TE gap above band 6 of a hexagonal photonic crystal of round holes, with plane group p3

Light in the plane of an infinite crystal obeys −∇·(∇H/ε) = (2πν)² H, for the field perpendicular to the plane, where ν is 1 over the vacuum wavelength. The cell is spanned by two unit vectors 120° apart. With centres in fractional coordinates, ε = 1 in discs of radius 0.19 centred at (0.15, 0.35), (0.2, 0.85) and (0.65, 0.8); and ε = 12 elsewhere. Bound max ν₆(k) and min ν₇(k) over the Brillouin zone.

Bounds, including that on |k|, are rounded outwards (lower ones down, upper ones up). So are the percentages that bound gap/midgap, which come from the printed bounds on ν.

Wave vectors are listed in the reciprocal basis, so exp(2πi G·r) is periodic for integers G = (h, j), and |G|² = (4/3)[h² + hj + j²]. The discs fill f = 3×π×0.19²/(√3/2) ≈ 0.3929 of the cell. So 1/ε has mean 0.4435 and Fourier coefficients (11/12) × f F S, where F = 2J₁(x)/x at x = 2π|G| × radius, and S is the mean of exp(−2πi G·r) over the centres. These are the first few, with each entry calculated from unrounded values:

G | G² | x | F | S | coefficient
(1, 0) | 4/3 | 1.38 | 0.781 | 0.103 − 0.317i | 0.0290 − 0.0891i
(1, 1) | 4 | 2.39 | 0.438 | −0.333 − 0.206i | −0.0526 − 0.0325i
(2, 0) | 16/3 | 2.76 | 0.307 | −0.476 − 0.830i | −0.0527 − 0.0919i
(1, 2) | 28/3 | 3.65 | 0.042 | 0.466 + 0.132i | 0.0070 + 0.0020i
(2, 1) | 28/3 | 3.65 | 0.042 | 0.074 − 0.260i | 0.0011 − 0.0039i
(3, 0) | 12 | 4.14 | −0.056 | −0.270 + 0.196i | 0.0055 − 0.0040i
(2, 2) | 16 | 4.78 | −0.123 | 0.873 | −0.0387

Write [g] for a function's matrix in the kept plane waves. Ritz's method, with [1/ε], gives upper bounds. By Cauchy–Schwarz, multiplication by a positive g is at least the operator that is [1/g]⁻¹ on those waves and 0 on the rest. Apply that to g = 1/ε − 1/c, with a constant c > 12. The omitted waves then decouple and see ε = c. So replacing [1/ε] by 1/c + [1/g]⁻¹ gives lower bounds, so long as each omitted wave has |k + G|² ≥ cν².

Symmetry and time reversal leave 1/6 of the zone, a triangle with corners Γ = (0, 0), K′ = (2/3, −1/3) and K = (1/3, 1/3). There |k| ≤ 0.667, so c = (least omitted |G| − 0.667)²/0.74², rounded down, serves up to ν = 0.74. The usual inverse rule, [ε]⁻¹, is the limit c → ∞, which has no such guarantee. Where a coarse search puts the edges:

waves | next G² | c | ν₆ at M = (1/2, 0) | ν₇ at M = (1/2, 0) | ν₇ by the inverse rule | time
19 | 28/3 | 10.4 | ≤ 0.800, no lower bound | ≤ 0.975, no lower bound | 0.651 | 4 ms
61 | 76/3 | 34.8 | [0.547, 0.626] | [0.644, 0.737] | 0.657 | 22 ms
199 | 76 | 118 | [0.555, 0.581] | [0.657, 0.698] | 0.659 | 0.1 s
595 | 676/3 | 375 | [0.556, 0.571] | [0.660, 0.682] | 0.661 | 2.8 s

With 595 waves, the symmetry points and corners have:

k | vacuum ν² | ν₆ | ν₇
Γ | 0, 4/3 (×6) | [0.493, 0.508] | [0.696, 0.739]
M = (1/2, 0) | 1/3 (×2), 1 (×2), 7/3 (×4) | [0.556, 0.571] | [0.660, 0.682]
K′ | 4/9 (×3), 16/9 (×3), 28/9 (×6) | [0.545, 0.561] | [0.671, 0.693]

The quadratic form is convex in k. So on a triangle, the top Ritz value in the centre's six lowest states is greatest at a corner, and bounds ν₆ from above. Five triangles give ν₆ ≤ 0.600:

corners | its ν there
Γ, (1/3, −1/6), (1/6, 1/6) | 0.510, 0.563, 0.563
(1/6, 1/6), (1/3, −1/6), (1/3, 1/12) | 0.558, 0.562, 0.570
(1/6, 1/6), (1/3, 1/12), K | 0.568, 0.568, 0.584
(1/3, −1/6), (1/2, 0), K | 0.573, 0.578, 0.600
(1/3, −1/6), K′, (1/2, 0) | 0.577, 0.578, 0.586

For ν₇, take the lower-bound form, replace it by its tangent in k at the centre, and add a large penalty, of rank six, on its own six lowest states there. The least eigenvalue is then at most ν₇², and concave in k, so it's least at a corner. Five triangles give ν₇ ≥ 0.641:

corners | its ν there
Γ, (1/3, −1/6), (1/6, 1/6) | 0.682, 0.669, 0.669
(1/6, 1/6), (1/3, −1/6), (1/3, 1/12) | 0.676, 0.672, 0.661
(1/6, 1/6), (1/3, 1/12), K | 0.665, 0.664, 0.652
(1/3, −1/6), (1/2, 0), K | 0.669, 0.653, 0.641
(1/3, −1/6), K′, (1/2, 0) | 0.659, 0.658, 0.647

Now bisect the worst cell repeatedly, each half keeping its parent's bound if that is better.

triangles | max ν₆ ≤ | min ν₇ ≥ | gap/midgap ≥ | time
1 + 1 | 0.643 | 0.599 | not proved | 1.8 s
5 + 5 | 0.600 | 0.641 | 6.6% | 11 s
20 + 20 | 0.574 | 0.657 | 13.4% | 39 s
80 + 80 | 0.571 | 0.660 | 14.4% | 160 s

So 0.571 < ν < 0.660 has no TE mode. Conversely ν₆ ≥ 0.556 at M = (1/2, 0) and ν₇ ≤ 0.682 there too, which encloses both edges and limits the ratio to 20.4%. Before rounding, the cutoff's uncertainty in those two levels makes up nearly all of the enclosures' combined width. Those two Ritz states hold 93% and 85% of their electric energy where ε = 12.

With 301 waves and other sizes:

radius | max ν₆ | min ν₇
0.16 | [0.515, 0.532] | [0.565, 0.615]
0.18 | [0.541, 0.560] | [0.634, 0.666]
0.2 | [0.571, 0.595] | [0.683, 0.717]
0.22 | [0.607, 0.660] | [0.735, 0.774]

Raising ε anywhere lowers every frequency, so 0.595 < ν < 0.634 stays free of TE modes even if each radius errs independently by up to 0.01.